Choosing operators to bound an ionization energy: 6 electrons in 7 orbitals of the molecule B=C=N with its C–N bond stretched to 2.15 Å

The molecule CH₂BN (SMILES B=C=N), with its C–N bond stretched from 1.24 to 2.15 Å. Bond lengths in Å: B–C 1.38. We keep 6 electrons in 7 localized RHF/cc-pVDZ orbitals, and freeze the other 14. Filled in the mean field: 1 = σ(B–C), 2 = σ(C–N), 3 = π(B–C–N). Empty: 4 = π*(C–N), 5 = σ*(C–N), 6 = p(B), 7 = σ*(B–C).

Let a_p and b_p remove an up and a down electron from orbital p, and E_pq = a_p†a_q + b_p†b_q. Then H = Σ h_pq E_pq + ½ Σ (pq|rs) (E_pq E_rs − δ_qr E_ps) is defined by these rounded integrals, with h_pq = h_qp and (pq|rs) = (qp|rs) = (rs|pq). Any others are set to zero. That can drop small repulsion integrals. With that and the rounding, this H is only a model of the active space. Energies are in millihartree.
h11 = −2841, h22 = −2376, h33 = −2089, h44 = −2121, h55 = −2249, h66 = −1606, h77 = −1515, h12 = −41, h15 = 16, h17 = 254, h25 = −202, h27 = −24, h34 = −182, h36 = 181, h46 = 23, h57 = 73
(11|11) = 652, (11|22) = 318, (11|33) = 374, (11|44) = 355, (11|55) = 391, (11|66) = 407, (11|77) = 599, (22|22) = 520, (22|33) = 370, (22|44) = 438, (22|55) = 520, (22|66) = 244, (22|77) = 296, (33|33) = 356, (33|44) = 394, (33|55) = 394, (33|66) = 291, (33|77) = 351, (44|44) = 480, (44|55) = 465, (44|66) = 260, (44|77) = 327, (55|55) = 570, (55|66) = 272, (55|77) = 362, (66|66) = 430, (66|77) = 433, (77|77) = 594
(12|12) = 22, (13|13) = 48, (14|14) = 38, (15|15) = 36, (16|16) = 21, (17|17) = 111, (23|23) = 22, (24|24) = 19, (25|25) = 183, (34|34) = 163, (35|35) = 18, (36|36) = 63, (37|37) = 18, (45|45) = 27, (46|46) = 39, (47|47) = 17, (67|67) = 41
(11|12) = −42, (11|15) = −65, (11|17) = −70, (11|25) = 128, (11|27) = −19, (11|34) = 152, (11|46) = −70, (11|57) = 32, (22|12) = 29, (22|15) = 32, (22|17) = −47, (22|25) = −41, (22|27) = 33, (22|34) = −46, (22|36) = −82, (33|17) = −44, (33|36) = −44, (44|17) = −68, (44|25) = −37, (44|27) = 19, (44|34) = −46, (44|36) = −85, (55|12) = 30, (55|15) = 31, (55|17) = −78, (55|27) = 30, (55|36) = −87, (55|46) = −15, (55|57) = 24, (66|12) = −27, (66|15) = −28, (66|17) = 32, (66|25) = 55, (66|27) = −28, (66|34) = 66, (66|36) = 63, (66|46) = −31, (77|12) = −42, (77|15) = −59, (77|17) = −38, (77|25) = 114, (77|27) = −25, (77|34) = 134, (77|36) = 30, (77|46) = −64, (77|57) = 26
(12|15) = 27, (12|36) = −22, (13|14) = 41, (13|47) = −22, (13|67) = 34, (14|47) = −23, (14|67) = 24, (15|36) = −21, (16|37) = 17, (16|67) = 18, (17|25) = −35, (17|27) = −22, (17|34) = −41, (17|36) = 51, (17|46) = 28, (17|57) = −29, (23|45) = 23, (24|35) = 17, (25|34) = 139, (25|46) = −69, (25|57) = 21, (27|36) = −20, (34|36) = 23, (34|46) = −76, (34|57) = 15

Let E₁ be the lowest energy of this finite-basis H for 6 electrons with total spin 0 (sector 1), and E₂ that for 5 electrons with total spin 1/2 (sector 2), in the same orbitals. To bound E₂ − E₁ we need both energies from both sides. ⟨H⟩ is linear in the moments γ_pq = ⟨E_pq⟩ and Γ(pq|rs) = ⟨E_pq E_rs⟩ − δ_qr γ_ps, the spin-free one- and two-electron reduced density matrices (RDMs). As H is real, we can take the state to be real, with γ_pq = γ_qp and Γ(pq|rs) = Γ(rs|pq) = Γ(qp|sr). Minimizing ⟨H⟩ over all values of the moments that meet a chosen set of necessary conditions is a semidefinite program, and gives a lower bound (the variational 2-RDM method, or bootstrap).

Our operators are the excitations E_pq, the triplet excitations M_pq = √6 b_p†a_q, the singlet pairs S_pq = b_q a_p + b_p a_q, the triplet pairs T_pq = √6 a_q a_p, the hole pairs S† and T†, and c_p = √2 a_p and c†. The square roots only clear fractions. Averaging a state over all directions of its spin leaves γ and Γ unchanged, so we always do so, for trial states too. Then γ and Γ determine the averages of our operators' products. Normal ordering gives
⟨E_pq†E_rs⟩ = δ_pr γ_qs + Γ(qp|rs)
⟨M_pq†M_rs⟩ = 3δ_pr γ_qs − Γ(qp|rs) − 2Γ(qs|rp)
⟨S_pq†S_rs⟩ = Γ(pr|qs) + Γ(ps|qr)
For holes, add 2δ_pq w_rs + 2δ_rs w_pq − δ_ps w_rq − δ_rq w_ps to each Γ(pq|rs), where w = δ − γ.

The N-representability conditions that we impose are:
- Sum rules, two for the number of electrons and one for the total spin: in sector 1, Σ γ_pp = 6, Σ_r Γ(pq|rr) = 5γ_pq and Σ_r Γ(pr|rq) = −γ_pq, and in sector 2, Σ γ_pp = 5, Σ_r Γ(pq|rr) = 4γ_pq and Σ Γ(pq|qp) = −4.
- Box bounds: 0 ≤ γ_pp ≤ 2, 0 ≤ Γ(pp|qq) ≤ 4, and any other γ is within ±1 and Γ within ±2.
- ⟨A†A⟩ ≥ 0 for each single operator A above.
- The square O†O has ⟨O†O⟩ ≥ 0 for every real combination O of the operators in a chosen basis, so that their moment matrix ⟨A†B⟩ is positive semidefinite. It has a block for each type of operator, and the constant 1 counts as type E. Complete blocks give the P (S, T), Q (S†, T†) and G (E, M) conditions.

This H is small enough to diagonalize, so we do that first. To make a trial state for each sector, we take the main kets of its exact lowest state, and optimize and round their amplitudes. Each trial state, which we don't normalize, gives an upper bound. In its kets, pq creates the singlet pair a_p†b_q† + a_q†b_p†, pp creates a_p†b_p†, and a lone p creates a_p†.
ψ₁ = 100|11 22 33⟩ − 58|11 22 44⟩ − 31|11 22 46⟩ − 24|11 33 55⟩ − 17|11 22 34⟩ + 16|11 44 55⟩ − 15|11 22 66⟩ + 12|11 23 45⟩ + 11|11 25 33⟩ − 7|11 25 44⟩ + 7|11 46 55⟩ − 6|11 25 46⟩ − 4|11 26 35⟩ + 4|11 34 55⟩ − 4|22 33 77⟩ − 3|11 25 66⟩ + 3|11 33 57⟩ + 3|11 55 66⟩ − 2|11 44 57⟩ + 2|15 22 36⟩ + 2|17 22 34⟩ − 2|17 22 36⟩ + 2|17 22 46⟩ + 2|17 22 66⟩ + 2|22 44 77⟩ + |11 24 37⟩ + |11 27 36⟩ − |11 46 57⟩ + |13 22 67⟩ + |17 25 33⟩ − |17 25 44⟩ + |22 46 77⟩
Its energy is U₁ ≈ −9234.521, and its correlation energy, counted from its first ket, is 215. The orbitals hold 1.99, 1.83, 1.25, 0.59, 0.17, 0.15 and 0.01 electrons, each rounded separately.

ψ₂ = 100|11 22 3⟩ − 68|11 22 4⟩ − 29|11 22 6⟩ − 23|11 25 4⟩ + 21|11 25 3⟩ − 19|11 55 3⟩ + 11|11 55 4⟩ + 8|11 23 5⟩ − 7|11 25 6⟩ + 6|11 45 2⟩ + 6|22 33 4⟩ − 5|22 44 3⟩ − 4|11 44 3⟩ + 4|11 55 6⟩ − 4|22 77 3⟩ + 3|11 33 4⟩ − 3|15 22 3⟩ − 3|17 22 3⟩ + 3|17 22 4⟩ + 3|22 77 4⟩ + 2|11 27 4⟩ + 2|11 57 3⟩ + 2|15 22 6⟩ + 2|25 33 4⟩ − |11 57 4⟩ − |12 77 3⟩ + |12 77 4⟩ + |17 25 3⟩ − |17 55 4⟩ + |22 77 6⟩ − |25 44 3⟩ + |25 77 4⟩
Its energy is U₂ ≈ −8829.784. The orbitals hold 1.99, 1.82, 0.61, 0.35, 0.18, 0.05 and 0.01 electrons, each rounded separately. We also solve each sector with complete blocks beforehand, and use those bounds and the exact energies to decide when to stop.

Each sector's gap is its U minus its lower bound, a gain is a rise of that bound, and the window on E₂ − E₁ is the sum of the two gaps. We use one basis for both sectors. We start with the operators that come nearest to annihilating ψ₁:
Block E: all but the constant, E11, E22, E31, E32, E33, E34, E41, E42, E43, E44, E51, E52, E53, E54, E61, E62, E63, E64, E71, E72, E73 and E74
Block M: all but M31, M32, M34, M41, M42, M43, M51, M52, M53, M54, M61, M62, M63, M64, M71, M72, M73 and M74
Block S: all but S11, S12, S13, S14, S22, S23, S24, S33, S44 and S46
Block S†: S11†, S12†, S13†, S14†, S15†, S16†, S17†, S22†, S23†, S24†, S25†, S26†, S27†, S34†
Block T: all but T12, T13, T14, T15, T16, T23 and T24
Block T†: all but T35†, T36†, T37†, T45†, T46†, T47†, T56†, T57† and T67†
Block c: c5, c6, c7
Block c†: c1†, c2†
The bounds are then −15050 and −14717.

At each step we look for single operators or groups of up to three that would rule out either sector's minimizer, and shortlist them by cheap estimates that use the trial states. We try each candidate by solving both sectors again, and keep the one that narrows the window most per operator. Those that we show or work through are picked afterwards: the winner, the best for each sector alone, and a sample that favours the better ones. We give each with the lowest eigenvalue that its block would have at each sector's minimizer. It can gain only where that is negative. Choices are made before rounding, and ties or very near ties are broken arbitrarily. Gains, losses and computed bounds follow from the rounded gaps, so a very small gain or loss shows as zero. Moments, matrix entries, weights and other diagnostics are each rounded from unrounded values, so they can disagree in the last digits, or show as zero when small. Numbers are computed in floating point unless they are called proved. Proved bounds are rounded outwards, and their differences come from the printed numbers. By the minimizer we mean the optimal moments, taken near their analytic centre if they aren't unique.

The dual solution is a certificate: it writes ⟨H⟩ as the bound plus nonnegative terms, such as weighted squares. A term's slack is its value in ψ, so the slacks add up to the gap and show where the bound, or ψ, falls short. In a tight certificate, an operator's square can therefore have a large weight only if the operator nearly annihilates ψ. A certificate's split into squares isn't unique, so squares that we quote in different places can come from different splits.

Step 1. The gaps are 5815 and 5887. We try 24 candidates, and show 8.
Sector 1. Terms with most slack, taking at most one from each block: 278(2 + Γ(25|43)) has 569; 278(2 + Γ(25|34)) has 524.
Sector 2. Terms with most slack: 278(2 + Γ(25|43)) has 537; 278(2 + Γ(25|34)) has 483.
Sector 2. The off-diagonal moments that lower the minimizer's energy most, relative to ψ₂, are Γ(25|43) = −2 (−0.07 in ψ₂; coefficient 278 in ⟨H⟩, counting every term with this moment), Γ(25|34) = −2 (−0.26 in ψ₂; coefficient 278 in ⟨H⟩), γ17 = −1 (−0.05 in ψ₂; coefficient 508 in ⟨H⟩) and γ34 = 0.57 (−0.43 in ψ₂; coefficient −364 in ⟨H⟩).
The minimizer in sector 2 has Γ(17|43) = 2 (0.02 in ψ₂; coefficient −82 in ⟨H⟩), Γ(17|25) = 2 (0.03 in ψ₂; coefficient −70 in ⟨H⟩), Γ(25|34) = −2 (−0.26 in ψ₂; coefficient 278 in ⟨H⟩), γ22 = 0.60, γ44 = 0.82, γ77 = 0.15, Γ(17|71) = 0.04, Γ(25|52) = −0.37 and Γ(34|43) = −0.76. For O = E17 − E34 − E52,
⟨O†O⟩ = [γ77 + Γ(17|71)] + [γ44 + Γ(34|43)] + [γ22 + Γ(25|52)] − 2Γ(17|43) − 2Γ(17|25) + 2Γ(25|34) = 0.19 + 0.06 + 0.23 − 4.00 − 4.00 − 4.00 = −11.52, against 1.7 in ψ₂.
add | eigenvalue in sector 1 | in sector 2 | gain in sector 1 | in sector 2
E34, E43 | −6.1 | −5.5 | 1897 | 1883
E34, E43, E52 | −8.4 | −8.0 | 2851 | 2834
E34, E52 | −6.0 | −6.2 | 2087 | 2201
E34, E71 | −6.3 | −6.5 | 1774 | 1915
E64 | −3.2 | −3.3 | 454 | 460
E71 | −4.1 | −4.4 | 698 | 803
S11, S33 | −12 | −12 | 668 | 800
S11, S33, S44 | −17 | −17 | 1678 | 1786
We keep E34 and E52. The new certificate in sector 2 has E52 in the square of E34 + 0.83 E52 + 0.66 E25 − 0.5 E46 + …, with weight 167, and its cross terms with E52 supply all of the coefficient 183 of Γ(25|25) in ⟨H⟩.

Step 2. The gaps are 3728 and 3686. We try 21 candidates, and show 8.
Sector 2. Terms with most slack: 163(2 + Γ(34|34)) has 326; 111(2 + Γ(17|17)) has 214.
The minimizer in sector 2 has Γ(17|34) = 2 (0.03 in ψ₂; coefficient −82 in ⟨H⟩), Γ(34|36) = −2 (0.00 in ψ₂; coefficient 46 in ⟨H⟩), γ33 = 0.68, γ66 = 0.83, γ77 = 0.10, Γ(17|63) = 0.09, Γ(17|71) = 0.02, Γ(34|43) = 0.67 and Γ(36|63) = 0.07. For O = E17 − E43 − 0.7 E36,
⟨O†O⟩ = [γ77 + Γ(17|71)] + [γ33 + Γ(34|43)] + 0.49[γ66 + Γ(36|63)] − 2Γ(17|34) − 1.4Γ(17|63) + 1.4Γ(34|36) = 0.12 + 1.35 + 0.44 − 4.00 − 0.13 − 2.80 = −5.02, against 0.56 in ψ₂.
add | eigenvalue 1 | eigenvalue 2 | gain 1 | gain 2
E11 | −2.6 | −3.4 | 229 | 266
E43 | −3.6 | −3.2 | 764 | 633
E44 | −4.8 | −4.4 | 636 | 566
E71 | −3.9 | −4.1 | 727 | 810
M64 | −7.8 | −6.9 | 264 | 194
M71 | −9.1 | −10 | 375 | 456
S11, S33 | −12 | −12 | 691 | 861
S11, S44 | −12 | −12 | 777 | 850
We keep E71, which moves an electron from σ(B–C) to σ*(B–C). The new certificate in sector 2 has E71 in the square of E71 + 0.81 E17 + 0.74 E36 + 0.67 E77 + …, with weight 69, and its cross terms with E71 supply all of the coefficient 111 of Γ(17|17) in ⟨H⟩.

Step 3. The gaps are 3001 and 2876. We try 23 candidates, and show 5.
Sector 1. Terms with most slack: the square of E34 + 0.73 E52 + 0.65 E25 − 0.45 E46 + … with weight 195 has 235; 163(2 + Γ(34|34)) has 213.
The minimizer in sector 2 has Γ(37|37) = −2 (0.00 in ψ₂; coefficient 18 in ⟨H⟩), Γ(47|47) = −2 (0.00 in ψ₂; coefficient 17 in ⟨H⟩), Γ(34|34) = −2 (0.00 in ψ₂; coefficient 163 in ⟨H⟩), Γ(33|33) = 0, Γ(44|44) = 0 and Γ(77|77) = 0.01. For O = S33 + S44 + S77,
⟨O†O⟩ = 2Γ(33|33) + 2Γ(44|44) + 2Γ(77|77) + 4Γ(34|34) + 4Γ(37|37) + 4Γ(47|47) = 0.00 + 0.00 + 0.02 − 8.00 − 8.00 − 8.00 = −23.98, against less than 0.1 in ψ₂.
add | eigenvalue 1 | eigenvalue 2 | gain 1 | gain 2
E44 | −5.2 | −5.0 | 652 | 593
M34 | −10 | −9.4 | 454 | 400
M43 | −7.9 | −10 | 275 | 351
S33, S44 | −12 | −12 | 866 | 926
S35† | −2.9 | −2.5 | 128 | 111
We keep E44, which counts the electrons in π*(C–N). The operator E44 − 2.1 E46 takes an electron from the combination of orbitals φ4 − 2.1φ6 (where φ_p is orbital p), which holds only 0.017 electrons. So its square averages to only 0.11 in ψ₁, against 1.0 for E44 alone. The new certificate in sector 1 has E44 in the square of E44 − 0.63 E46 − 0.62 E77 − 0.59 E34 + …, with weight 78, and its cross terms with E44 supply all of the coefficient −92 of Γ(34|44) in ⟨H⟩.

Step 4. The gaps are 2349 and 2283. We try 21 candidates, and show 7.
Sector 1. Off the diagonal, the energy is lowered most by Γ(22|36) = 2 (0.13 in ψ₁; coefficient −164 in ⟨H⟩), Γ(25|43) = −1.01 (0.05 in ψ₁; coefficient 278 in ⟨H⟩) and γ34 = 0.63 (−0.09 in ψ₁; coefficient −364 in ⟨H⟩).
The minimizer in sector 2 has Γ(34|36) = −2 (0.00 in ψ₂; coefficient 46 in ⟨H⟩). For A = M43 and B = M36,
⟨A†A⟩ = 3γ33 − 2Γ(33|44) − Γ(34|43) = 0
⟨A†B⟩ = −3Γ(34|36) = 6, ⟨B†B⟩ = 3γ66 − 2Γ(33|66) − Γ(36|63) = 1.45
So O = A − 0.9B has ⟨O†O⟩ = −10, against 2.0 in ψ₂.
add | eigenvalue 1 | eigenvalue 2 | gain 1 | gain 2
E43 | −3.3 | −2.9 | 576 | 464
E64 | −2.0 | −1.6 | 150 | 113
M43 | −7.6 | −8.6 | 186 | 229
S11, S33, S44 | −15 | −15 | 970 | 998
S33 | −6.8 | −7.5 | 213 | 248
S33, S44 | −12 | −12 | 669 | 698
S35† | −2.3 | −2.2 | 103 | 102
We keep E43, which moves an electron from π(B–C–N) to π*(C–N). To see why E34 and E43 go together, note that E34|11 22 44⟩ = E43|11 22 33⟩. These kets have amplitudes −58 and 100 in ψ₁, so they cancel in E34 + 0.58 E43. Its square averages to 0.23 in ψ₁, against 0.61 for E34 alone. The new certificate in sector 1 has E43 in the square of E34 + 0.95 E43 + 0.69 E52 + 0.66 E25 + …, with weight 86, and its cross terms with E43 supply all of the coefficient 163 of Γ(34|34) in ⟨H⟩.

Step 5. The gaps are 1773 and 1819. We try 22 candidates, and show 5.
The minimizer in sector 2 has Γ(27|36) = 2 (0.00 in ψ₂; coefficient −40 in ⟨H⟩), γ33 = 0.52, γ77 = 0.09, Γ(27|72) = 0.01 and Γ(36|63) = 0.12. For O = E27 − 0.9 E63,
⟨O†O⟩ = [γ77 + Γ(27|72)] + 0.81[γ33 + Γ(36|63)] − 1.8Γ(27|36) = 0.10 + 0.52 − 3.60 = −2.98, against 0.50 in ψ₂.
add | eigenvalue 1 | eigenvalue 2 | gain 1 | gain 2
E63 | −3.4 | −3.4 | 405 | 461
M63 | −7.8 | −8.1 | 222 | 284
M64 | −5.2 | −5.1 | 97 | 88
M73 | −7.0 | −7.4 | 110 | 175
S11 | −4.9 | −5.2 | 132 | 128
We keep E63, which moves an electron from π(B–C–N) to p(B).

Step 6. The gaps are 1368 and 1358. We try 21 candidates, and show 10.
The minimizer in sector 2 has Γ(13|47) = 2 (−0.01 in ψ₂; coefficient −44 in ⟨H⟩), γ44 = 1.01, γ77 = 0.11, Γ(11|77) = 0.04, Γ(17|43) = 0.05, Γ(17|71) = 0.04, Γ(33|44) = 0.79 and Γ(34|43) = 0.06. For O = M17 + 0.9 M34,
⟨O†O⟩ = [3γ77 − 2Γ(11|77) − Γ(17|71)] + 0.81[3γ44 − 2Γ(33|44) − Γ(34|43)] − 1.8[2Γ(13|47) + Γ(17|43)] = 0.21 + 1.13 − 7.29 = −5.95, against 0.84 in ψ₂.
add | eigenvalue 1 | eigenvalue 2 | gain 1 | gain 2
M34 | −7.1 | −5.7 | 233 | 194
M64 | −5.2 | −5.0 | 82 | 82
S11, S33 | −10 | −9.5 | 318 | 332
S11, S33, S44 | −13 | −13 | 580 | 585
S11, S44 | −10 | −11 | 379 | 380
S44 | −6.7 | −6.8 | 177 | 180
S33† | −5.8 | −4.9 | 155 | 126
S33†, S55† | −9.2 | −8.6 | 290 | 246
S44† | −5.5 | −5.3 | 108 | 103
S55† | −4.1 | −3.9 | 109 | 81
We keep M34, which moves an electron from π*(C–N) to π(B–C–N) and flips its spin. The operator M34 − 2.1 M36 takes an electron from the combination of orbitals φ4 − 2.1φ6, which holds only 0.017 electrons. So its square averages to only 0.061 in ψ₁, against 1.6 for M34 alone. The new certificate in sector 1 has M34 in the square of M34 − 0.66 M36 − 0.45 M25 + 0.43 M17 + …, with weight 26, and its cross terms with M34 supply all of the coefficient −44 of Γ(13|47) in ⟨H⟩.

Step 7. The gaps are 1135 and 1164. We try 23 candidates, and show 7.
Sector 1. Slack in each block or other part of the certificate, leaving out any that rounds to zero: box bounds 765, single operators 27, E 266, M 34, S 6, S† 12, T 5, T† 20.
Sector 1. Terms with most slack: the square of E52 + 0.8 E25 + 0.68 E34 − 0.6 E46 + … with weight 114 has 139; 48(2 + Γ(13|13)) has 96.
Sector 1. Off the diagonal, the energy is lowered most by Γ(11|34) = −1.14 (−0.18 in ψ₁; coefficient 304 in ⟨H⟩), Γ(11|25) = −0.35 (0.35 in ψ₁; coefficient 256 in ⟨H⟩), Γ(25|34) = −0.70 (−0.11 in ψ₁; coefficient 278 in ⟨H⟩) and Γ(11|46) = 1.53 (0.56 in ψ₁; coefficient −140 in ⟨H⟩).
Sector 2. Slack by part: box bounds 764, single operators 27, E 291, M 47, S 4, S† 21, T 2, T† 8.
The minimizer in sector 2 has Γ(13|13) = −2 (−0.06 in ψ₂; coefficient 48 in ⟨H⟩), Γ(14|14) = −2 (−0.06 in ψ₂; coefficient 38 in ⟨H⟩), Γ(11|11) = 0.32 (1.98 in ψ₂), Γ(33|33) = 0.38, Γ(34|34) = −1.03 and Γ(44|44) = 0.38. For O = S11 + 0.8 S33 + 0.8 S44,
⟨O†O⟩ = 2Γ(11|11) + 1.28Γ(33|33) + 1.28Γ(44|44) + 3.2Γ(13|13) + 3.2Γ(14|14) + 2.56Γ(34|34) = 0.64 + 0.49 + 0.49 − 6.40 − 6.40 − 2.64 = −13.82, against 3.6 in ψ₂.
add | eigenvalue 1 | eigenvalue 2 | gain 1 | gain 2
E42 | −2.3 | −2.7 | 86 | 97
M53 | −6.5 | −6.6 | 69 | 67
S11 | −5.1 | −5.4 | 126 | 132
S11, S33, S44 | −13 | −13 | 529 | 579
S11, S44 | −10 | −10 | 349 | 365
S44 | −6.3 | −6.6 | 154 | 166
S33† | −5.4 | −4.7 | 140 | 130
We keep S11, S33 and S44.

Step 8. The gaps are 606 and 585. We try 19 candidates, and show 4.
Sector 1. Terms with most slack: the square of E52 + 0.85 E25 + 0.7 E34 − 0.64 E46 + … with weight 108 has 128; the square of S11 + 0.82 S25 + 0.75 S77 + 0.67 S33 + … with weight 18 has 73; 34(2 + Γ(16|37)) has 68.
Sector 1. Off the diagonal, the energy is lowered most by Γ(22|34) = 1.19 (−0.17 in ψ₁; coefficient −92 in ⟨H⟩), Γ(25|34) = −0.56 (−0.11 in ψ₁; coefficient 278 in ⟨H⟩), Γ(11|46) = 1.38 (0.56 in ψ₁; coefficient −140 in ⟨H⟩) and Γ(25|25) = −1.01 (−0.43 in ψ₁; coefficient 183 in ⟨H⟩).
Sector 2. Terms with most slack: the square of E52 + 0.86 E25 + 0.77 E34 − 0.67 E46 + … with weight 107 has 140; the square of S11 + 0.98 S25 + 0.79 S34 + 0.77 S77 + … with weight 26 has 90.
The minimizer in sector 2 has Γ(23|23) = −2 (−0.02 in ψ₂; coefficient 22 in ⟨H⟩), γ22 = 0.87, γ33 = 0.81 and Γ(23|32) = −0.30. For O = E23 + E32,
⟨O†O⟩ = [γ33 + Γ(23|32)] + [γ22 + Γ(23|32)] + 2Γ(23|23) = 0.51 + 0.57 − 4.00 = −2.92, against 1.2 in ψ₂.
add | eigenvalue 1 | eigenvalue 2 | gain 1 | gain 2
E22 | −2.1 | −1.1 | 81 | 29
E32 | −1.9 | −1.9 | 63 | 51
S22 | −5.9 | −5.8 | 127 | 110
T35†, T45†, T56† | −1.5 | −1.1 | 47 | 12
We keep S22, which takes a singlet pair from σ(C–N).

Step 9. The gaps are 479 and 475. We try 22 candidates, and show 7.
The minimizer in sector 1 has Γ(22|34) = 0.86 (−0.17 in ψ₁; coefficient −92 in ⟨H⟩), Γ(22|22) = 0.43 (1.76 in ψ₁), γ22 = 1.09 (1.83 in ψ₁), γ11 = 1.22, γ44 = 0.95, Γ(11|11) = 0.79, Γ(11|22) = 1.52, Γ(11|34) = −0.44 and Γ(34|43) = −0.36. For O = E22 − E34 − 0.7 E11,
⟨O†O⟩ = [γ22 + Γ(22|22)] + [γ44 + Γ(34|43)] + 0.49[γ11 + Γ(11|11)] − 2Γ(22|34) − 1.4Γ(11|22) + 1.4Γ(11|34) = 1.52 + 0.59 + 0.98 − 1.72 − 2.13 − 0.62 = −1.38, against 1.1 in ψ₁.
add | eigenvalue 1 | eigenvalue 2 | gain 1 | gain 2
E11, E22 | −1.9 | −2.4 | 188 | 223
E53 | −1.5 | −1.7 | 58 | 56
M52 | −2.7 | −2.3 | 53 | 44
M53 | −2.1 | −1.9 | 28 | 23
S13 | −2.0 | −2.1 | 69 | 82
T13 | −1.1 | −1.6 | 37 | 54
T45†, T56† | −1.2 | −0.63 | 8 | 0
We keep E11 and E22. Note that E22|11 22 3⟩ = E11|11 22 3⟩. So this ket of ψ₂ is annihilated by E22 − E11. Its square averages to 0.26 in ψ₂, against 3.5 for E22 alone. The new certificate in sector 2 has E11 in the square of E77 + 0.77 E11 − 0.7 E22 − 0.69 E12 + …, with weight 77.

Step 10. The gaps are 290.7 and 251.9. We try 17 candidates, and show 8.
Sector 1. Off the diagonal, the energy is lowered most by Γ(25|46) = 0.64 (0.07 in ψ₁; coefficient −138 in ⟨H⟩), Γ(16|37) = −2 (0.01 in ψ₁; coefficient 34 in ⟨H⟩), Γ(24|35) = −2 (−0.18 in ψ₁; coefficient 34 in ⟨H⟩) and Γ(13|13) = −1.16 (0.00 in ψ₁; coefficient 48 in ⟨H⟩).
Sector 2. Terms with most slack: 34(2 + Γ(24|35)) has 71; 34(2 + Γ(16|37)) has 68; the square of E46 − 0.78 E25 − 0.67 E34 − 0.53 E52 + … with weight 141 has 43.
The minimizer in sector 1 has Γ(16|37) = −2 (0.01 in ψ₁; coefficient 34 in ⟨H⟩), γ11 = 1.93, γ77 = 0.03, Γ(16|61) = −0.28 and Γ(37|73) = −0.02. For O = E37 + 0.7 E61,
⟨O†O⟩ = [γ77 + Γ(37|73)] + 0.49[γ11 + Γ(16|61)] + 1.4Γ(16|37) = 0.01 + 0.81 − 2.80 = −1.98, against 0.93 in ψ₁.
add | eigenvalue 1 | eigenvalue 2 | gain 1 | gain 2
E42 | −1.4 | −1.4 | 57.1 | 49.0
E61 | −1.3 | −1.3 | 60.7 | 61.1
E73 | −1.5 | −1.7 | 57.3 | 61.6
M43 | −2.7 | −3.3 | 58.2 | 67.6
M53 | −1.6 | −1.9 | 47.9 | 57.3
S13 | −1.7 | −1.8 | 68.4 | 69.4
S23 | −1.8 | −2.1 | 63.3 | 74.2
S67† | −1.5 | −1.4 | 61.6 | 57.3
We keep S13, which takes a singlet pair from σ(B–C) and π(B–C–N). Note that S16|11 22 6⟩ = S13|11 22 3⟩. These kets have amplitudes −29 and 100 in ψ₂, so they cancel in S16 + 0.29 S13. Its square averages to 0.0013 in ψ₂, against 0.052 for S16 alone. The new certificate in sector 2 has S13 in the square of S67 + 0.49 S37 + 0.41 S16 + 0.22 S13 + …, with weight 77, and its cross terms with S13 supply all of the coefficient 34 of Γ(16|37) in ⟨H⟩.

Step 11. The gaps are 222.3 and 182.5. We try 18 candidates, and show 7.
Sector 1. Slack by part: box bounds 62, E 81, M 16, S 55, S† 4, T 4.
Sector 1. Terms with most slack: 34(2 + Γ(24|35)) has 62; the square of S33 + 0.75 S44 + 0.72 S11 + 0.59 S55 + … with weight 17 has 44; the square of E46 − 0.75 E34 − 0.7 E25 − 0.58 E52 + … with weight 122 has 44.
Sector 2. Terms with most slack: 34(2 + Γ(24|35)) has 71; the square of E46 − 0.77 E25 − 0.66 E34 − 0.52 E52 + … with weight 143 has 43.
Sector 2. Off the diagonal, the energy is lowered most by γ34 = −0.21 (−0.43 in ψ₂; coefficient −364 in ⟨H⟩), Γ(24|35) = −2 (0.08 in ψ₂; coefficient 34 in ⟨H⟩) and Γ(25|46) = 0.43 (0.04 in ψ₂; coefficient −138 in ⟨H⟩).
The minimizer in sector 2 has Γ(24|35) = −2 (0.08 in ψ₂; coefficient 34 in ⟨H⟩). For A = S23† and B = S45†,
⟨A†A⟩ = 2 − γ22 − γ33 + Γ(22|33) + Γ(23|32) = 0.10
⟨A†B⟩ = Γ(24|35) + Γ(25|34) = −2.29, ⟨B†B⟩ = 2 − γ44 − γ55 + Γ(44|55) + Γ(45|54) = 1.38
So O = A + 0.8B has ⟨O†O⟩ = −2.7, against 0.81 in ψ₂.
add | eigenvalue 1 | eigenvalue 2 | gain 1 | gain 2
E64 | −0.45 | −0.35 | 40.5 | 33.9
M31 | −2.5 | −0.58 | 14.2 | 3.7
M42 | −1.2 | −0.89 | 29.0 | 14.5
M53 | −1.7 | −1.9 | 49.0 | 58.0
S23 | −1.8 | −2.1 | 63.3 | 73.9
S45† | −1.6 | −1.6 | 58.5 | 57.2
T35†, T45† | −0.65 | −0.34 | 16.1 | 2.6
We keep S23, which takes a singlet pair from σ(C–N) and π(B–C–N). Note that S45|11 25 4⟩ = S23|11 22 3⟩ and S45|11 45 2⟩ = −2 S23|11 22 3⟩. In ψ₂, |11 25 4⟩, |11 45 2⟩ and |11 22 3⟩ have amplitudes −23, 6 and 100, so they cancel in S45 + 0.35 S23. Its square averages to 0.010 in ψ₂, against 0.074 for S45 alone. The new certificate in sector 2 has S23 in the square of S45 + 0.74 S23 − 0.35 S35 + 0.31 S26 + …, with weight 23, and its cross terms with S23 supply all of the coefficient 34 of Γ(24|35) in ⟨H⟩.

Step 12. The gaps are 159.0 and 108.6. We try 19 candidates, and show 8.
Sector 2. Terms with most slack: the square of E46 − 0.78 E25 − 0.6 E34 − 0.52 E52 + … with weight 142 has 41; the square of S33 + 0.85 S44 + 0.77 S55 + 0.68 S34 + … with weight 19 has 22.
Sector 2. Off the diagonal, the energy is lowered most by γ34 = −0.16 (−0.43 in ψ₂; coefficient −364 in ⟨H⟩), Γ(11|25) = 0.41 (0.66 in ψ₂; coefficient 256 in ⟨H⟩) and Γ(25|46) = 0.46 (0.04 in ψ₂; coefficient −138 in ⟨H⟩).
The minimizer in sector 1 has Γ(25|46) = 0.68 (0.07 in ψ₁; coefficient −138 in ⟨H⟩). For A = E25, B = E64 and C = E66,
⟨A†A⟩ = γ55 + Γ(25|52) = 0.22
⟨A†B⟩ = Γ(25|46) = 0.68, ⟨B†B⟩ = γ44 + Γ(46|64) = 0.82
⟨A†C⟩ = Γ(25|66) = −0.04, ⟨B†C⟩ = γ46 + Γ(46|66) = 0.45, ⟨C†C⟩ = γ66 + Γ(66|66) = 0.42
So O = A − 0.8B + 0.5C has ⟨O†O⟩ = −0.64, against 0.33 in ψ₁.
add | eigenvalue 1 | eigenvalue 2 | gain 1 | gain 2
1 | −0.053 | −0.053 | 15.8 | 16.7
E33 | −0.20 | −0.19 | 15.8 | 16.7
E64 | −0.48 | −0.36 | 46.0 | 35.3
M43 | −0.21 | −0.18 | 4.3 | 4.2
M53 | −0.42 | −0.046 | 5.3 | 0.2
S24 | −0.55 | −0.40 | 7.0 | 3.6
S33† | −1.9 | −0.36 | 22.7 | 4.5
S33†, S55† | −1.9 | −0.59 | 35.2 | 15.1
We keep E64, which moves an electron from π*(C–N) to p(B). The operator E64 − 2.1 E66 takes an electron from the combination of orbitals φ4 − 2.1φ6, which holds only 0.017 electrons. So its square averages to only 0.10 in ψ₁, against 0.71 for E64 alone. The new certificate in sector 1 has E64 in the square of E25 + 0.62 E34 + 0.5 E43 − 0.33 E64 + …, with weight 149, and its cross terms with E64 supply −98 of the coefficient −138 of Γ(25|46) in ⟨H⟩.

Step 13. The gaps are 113.0 and 73.3. We try 27 candidates, and show 7.
The minimizer in sector 1 has Γ(13|13) = −1.40 (0.00 in ψ₁; coefficient 48 in ⟨H⟩), γ11 = 1.93, γ33 = 1.55, Γ(11|11) = 1.91 and Γ(33|33) = 1.49. For O = S11† + 0.9 S33†,
⟨O†O⟩ = [4 − 4γ11 + 2Γ(11|11)] + 0.81[4 − 4γ33 + 2Γ(33|33)] + 3.6Γ(13|13) = 0.10 + 0.63 − 5.04 = −4.31, against 1.1 in ψ₁.
add | eigenvalue 1 | eigenvalue 2 | gain 1 | gain 2
1 | −0.054 | −0.044 | 16.1 | 13.3
E31 | −1.2 | −0.15 | 19.0 | 2.0
M43 | −0.073 | −0.059 | 1.0 | 1.1
M53 | −0.47 | −0.088 | 4.8 | 0.5
S33† | −2.7 | −0.53 | 28.3 | 3.2
S36† | −0.15 | −0.00018 | 2.5 | 0.0
S55† | −0.32 | −0.43 | 7.4 | 9.7
We keep S33†, which puts a singlet pair into π(B–C–N). The new certificate in sector 1 has S33† in the square of S11† + 0.55 S34† + 0.45 S22† + 0.31 S33† + …, with weight 20, and its cross terms with S33† supply 25 of the coefficient 48 of Γ(13|13) in ⟨H⟩.

Step 14. The gaps are 84.7 and 70.1. We try 23 candidates, and show 6.
Sector 2. Slack by part: E 27, M 11, S 23, S† 7, T 2.
The minimizer in sector 1 has γ55 = 0.3055 (0.17 in ψ₁), Γ(22|22) = 1.616 (1.76 in ψ₁), γ22 = 1.7013, γ25 = 0.257, Γ(22|25) = 0.241, Γ(22|55) = 0.074, Γ(25|52) = 0.02, Γ(25|55) = −0.069 and Γ(55|55) = 0.235. For O = E55 + 0.9 E22 + 0.3 E25 − 1.9,
⟨O†O⟩ = [γ55 + Γ(55|55)] + 0.81[γ22 + Γ(22|22)] + 0.09[γ55 + Γ(25|52)] + 3.61 + 1.8Γ(22|55) + 0.6Γ(25|55) − 3.8γ55 + 0.54[γ25 + Γ(22|25)] − 3.42γ22 − 1.14γ25 = 6.867 (diagonal) − 6.912 (cross terms) = −0.045, against 0.014 in ψ₁.
add | eigenvalue 1 | eigenvalue 2 | gain 1 | gain 2
1 | −0.054 | −0.049 | 15.3 | 13.3
E53, E54 | −0.24 | −0.22 | 7.5 | 4.7
M41 | −0.39 | −0.25 | 4.5 | 2.1
S44†, S46†, S55† | −0.73 | −0.55 | 22.8 | 18.1
S55† | −0.44 | −0.47 | 13.4 | 12.9
T36†, T57† | −0.020 | −0.00053 | 0.1 | 0.0
We keep the constant.

Step 15. The gaps are 69.4 and 56.8. We try 19 candidates, and show 5.
The minimizer in sector 2 has Γ(15|15) = −0.44 (0.00 in ψ₂; coefficient 36 in ⟨H⟩). For A = S11†, B = S25† and C = S55†,
⟨A†A⟩ = 4 − 4γ11 + 2Γ(11|11) = 0.08
⟨A†B⟩ = 2Γ(12|15) = −0.04, ⟨B†B⟩ = 2 − γ22 − γ55 + Γ(22|55) + Γ(25|52) = 0.18
⟨A†C⟩ = 2Γ(15|15) = −0.88, ⟨B†C⟩ = −2γ25 + 2Γ(25|55) = −0.63, ⟨C†C⟩ = 4 − 4γ55 + 2Γ(55|55) = 3.28
So O = A + 0.6B + 0.4C has ⟨O†O⟩ = −0.38, against 0.27 in ψ₂.
add | eigenvalue 1 | eigenvalue 2 | gain 1 | gain 2
M51 | −0.19 | −0.34 | 1.9 | 3.3
S24 | −0.19 | −0.18 | 4.2 | 3.9
S44† | −0.45 | −0.14 | 8.2 | 2.6
S55† | −0.33 | −0.40 | 8.3 | 8.2
T15 | −0.017 | −0.019 | 1.3 | 1.9
We keep S55†, which puts a singlet pair into σ*(C–N). Note that S22†|11 33 55⟩ = S55†|11 22 33⟩. These kets have amplitudes −24 and 100 in ψ₁, so they cancel in S22† + 0.24 S55†. Its square averages to 0.0089 in ψ₁, against 0.22 for S22† alone. The new certificate in sector 1 has S55† in the square of S11† − 0.95 S17† + 0.84 S22† + 0.38 S55† + …, with weight 17, and its cross terms with S55† supply 26 of the coefficient 36 of Γ(15|15) in ⟨H⟩.

Step 16. The gaps are 61.1 and 48.6. We try 19 candidates, and show 7.
The minimizer in sector 1 has Γ(14|14) = −0.52 (0.00 in ψ₁; coefficient 38 in ⟨H⟩), γ11 = 1.96, γ44 = 0.62, Γ(11|11) = 1.95 and Γ(44|44) = 0.48. For O = S11† + 0.4 S44†,
⟨O†O⟩ = [4 − 4γ11 + 2Γ(11|11)] + 0.16[4 − 4γ44 + 2Γ(44|44)] + 1.6Γ(14|14) = 0.06 + 0.40 − 0.83 = −0.37, against 0.40 in ψ₁.
add | eigenvalue 1 | eigenvalue 2 | gain 1 | gain 2
E32 | −0.19 | −0.034 | 3.2 | 0.4
E41 | −0.18 | −0.094 | 5.6 | 2.7
M41 | −0.49 | −0.26 | 4.8 | 2.7
M53 | −0.052 | −0.023 | 0.3 | 0.1
S46 | −0.14 | −0.16 | 3.0 | 2.7
S44† | −0.50 | −0.19 | 9.6 | 4.7
S77† | −0.034 | −0.036 | 1.3 | 1.5
We keep S44†, which puts a singlet pair into π*(C–N).

Step 17. The gaps are 51.5 and 43.9. We try 22 candidates, and show 9.
Sector 1. Slack by part: E 25, M 7, S 13, S† 5, T 1, T† 1.
The minimizer in sector 1 has Γ(16|16) = −0.22 (0.00 in ψ₁; coefficient 21 in ⟨H⟩) and Γ(11|11) = 1.95 (1.99 in ψ₁). For A = S11†, B = S34†, C = S66† and D = S46†,
⟨A†A⟩ = 4 − 4γ11 + 2Γ(11|11) = 0.057
⟨A†B⟩ = 2Γ(13|14) = −0.091, ⟨B†B⟩ = 2 − γ33 − γ44 + Γ(33|44) + Γ(34|43) = 0.27
⟨A†C⟩ = 2Γ(16|16) = −0.432, ⟨B†C⟩ = 2Γ(36|46) = 0.06, ⟨C†C⟩ = 4 − 4γ66 + 2Γ(66|66) = 3.36
⟨A†D⟩ = 2Γ(14|16) = 0, ⟨B†D⟩ = −γ36 + Γ(34|46) + Γ(36|44) = 0.09, ⟨C†D⟩ = −2γ46 + 2Γ(46|66) = −0.42, ⟨D†D⟩ = 2 − γ44 − γ66 + Γ(44|66) + Γ(46|64) = 1.51
So O = A + 0.3B + 0.1C + 0.02D has ⟨O†O⟩ = −0.022, against 0.064 in ψ₁.
add | eigenvalue 1 | eigenvalue 2 | gain 1 | gain 2
E32 | −0.15 | −0.031 | 1.8 | 0.5
E54 | −0.13 | −0.094 | 2.8 | 1.7
M43 | −0.025 | −0.043 | 0.2 | 0.8
M43, M63 | −0.22 | −0.056 | 4.1 | 1.3
M53 | −0.040 | −0.030 | 0.2 | 0.1
M63 | −0.11 | −0.025 | 2.4 | 0.8
S12 | −0.054 | −0.064 | 2.0 | 3.3
S46 | −0.15 | −0.18 | 3.1 | 2.9
S46†, S66† | −0.15 | −0.013 | 1.8 | 0.5
We keep S46, which takes a singlet pair from π*(C–N) and p(B). The new certificate in sector 1 has S46 in the square of S46 − 0.94 S34 + 0.32 S17 − 0.19 S44 + …, with weight 31, and its cross terms with S46 supply −59 of the coefficient −170 of Γ(36|44) in ⟨H⟩.

Step 18. The gaps are 48.4 and 41.0. We try 25 candidates, and show 8.
The minimizer in sector 2 has Γ(17|27) = 0.154 (0.02 in ψ₂; coefficient −44 in ⟨H⟩), Γ(11|11) = 1.96, Γ(11|12) = 0.01, Γ(11|22) = 3.39, Γ(12|21) = −1.70, Γ(17|17) = −0.15 and Γ(77|77) = 0.012. For O = S77 − 0.2 S12 + 0.1 S11,
⟨O†O⟩ = 2Γ(77|77) + 0.04[Γ(11|22) + Γ(12|21)] + 0.02Γ(11|11) − 0.8Γ(17|27) + 0.4Γ(17|17) − 0.08Γ(11|12) = 0.024 + 0.068 + 0.039 − 0.123 − 0.060 − 0.001 = −0.053, against 0.074 in ψ₂.
add | eigenvalue 1 | eigenvalue 2 | gain 1 | gain 2
E32, E42, E54 | −0.20 | −0.12 | 3.9 | 3.4
E53 | −0.037 | −0.012 | 0.8 | 0.3
E54 | −0.12 | −0.11 | 2.4 | 3.0
M52 | −0.13 | −0.17 | 1.6 | 3.7
S12 | −0.050 | −0.067 | 2.0 | 3.5
S46†, S66† | −0.15 | −0.020 | 1.8 | 0.7
S77† | −0.036 | −0.045 | 1.7 | 2.6
T16 | −0.00023 | −0.013 | 0.0 | 0.3
We keep S12, which takes a singlet pair from σ(B–C) and σ(C–N).

With 22 operators added, the gaps are 46.4 and 37.5. We stop here to keep the program small. Complete blocks would leave 22.85 and 20.12.

The sum-of-squares certificate for the conditions that we chose, rounded to rational numbers and verified in exact arithmetic, proves E₁ ≥ −9281.0. These are some of its main squares:
weight | operator | slack
331 | E17 − 0.26 E27 − 0.21 E77 + 0.26 + … | 5.6
168 | E25 + 0.61 E11 + 0.56 E34 − 1.05 + … | 4.5
64 | M44 + 0.87 M66 + 0.85 M33 + 0.68 M55 + … | 2.3
15 | M36 − 0.8 M34 + 0.67 M25 − 0.51 M55 + … | 1.5

The sum-of-squares certificate for the conditions that we chose, rounded to rational numbers and verified in exact arithmetic, proves E₂ ≥ −8867.3. These are some of its main squares:
weight | operator | slack
246 | E17 − 0.25 E27 − 0.22 E77 + 0.36 + … | 2.2
185 | E25 + 0.52 E11 + 0.5 E34 − 0.6 + … | 9.6
90 | E12 − 0.77 E77 + 0.58 E15 − 0.55 E11 + … | 3.1
31 | M36 − 0.62 M34 + 0.42 M25 − 0.21 M46 + … | 2.2

With the trial states, we have proved −9281.0 ≤ E₁ ≤ −9234.5 and −8867.3 ≤ E₂ ≤ −8829.7, and so 367.2 ≤ E₂ − E₁ ≤ 451.3. In particular, sector 1 is the lower. This holds for this rounded H, and is not a bound for the real molecule. Our earlier diagonalization gave E₂ − E₁ ≈ 408.7.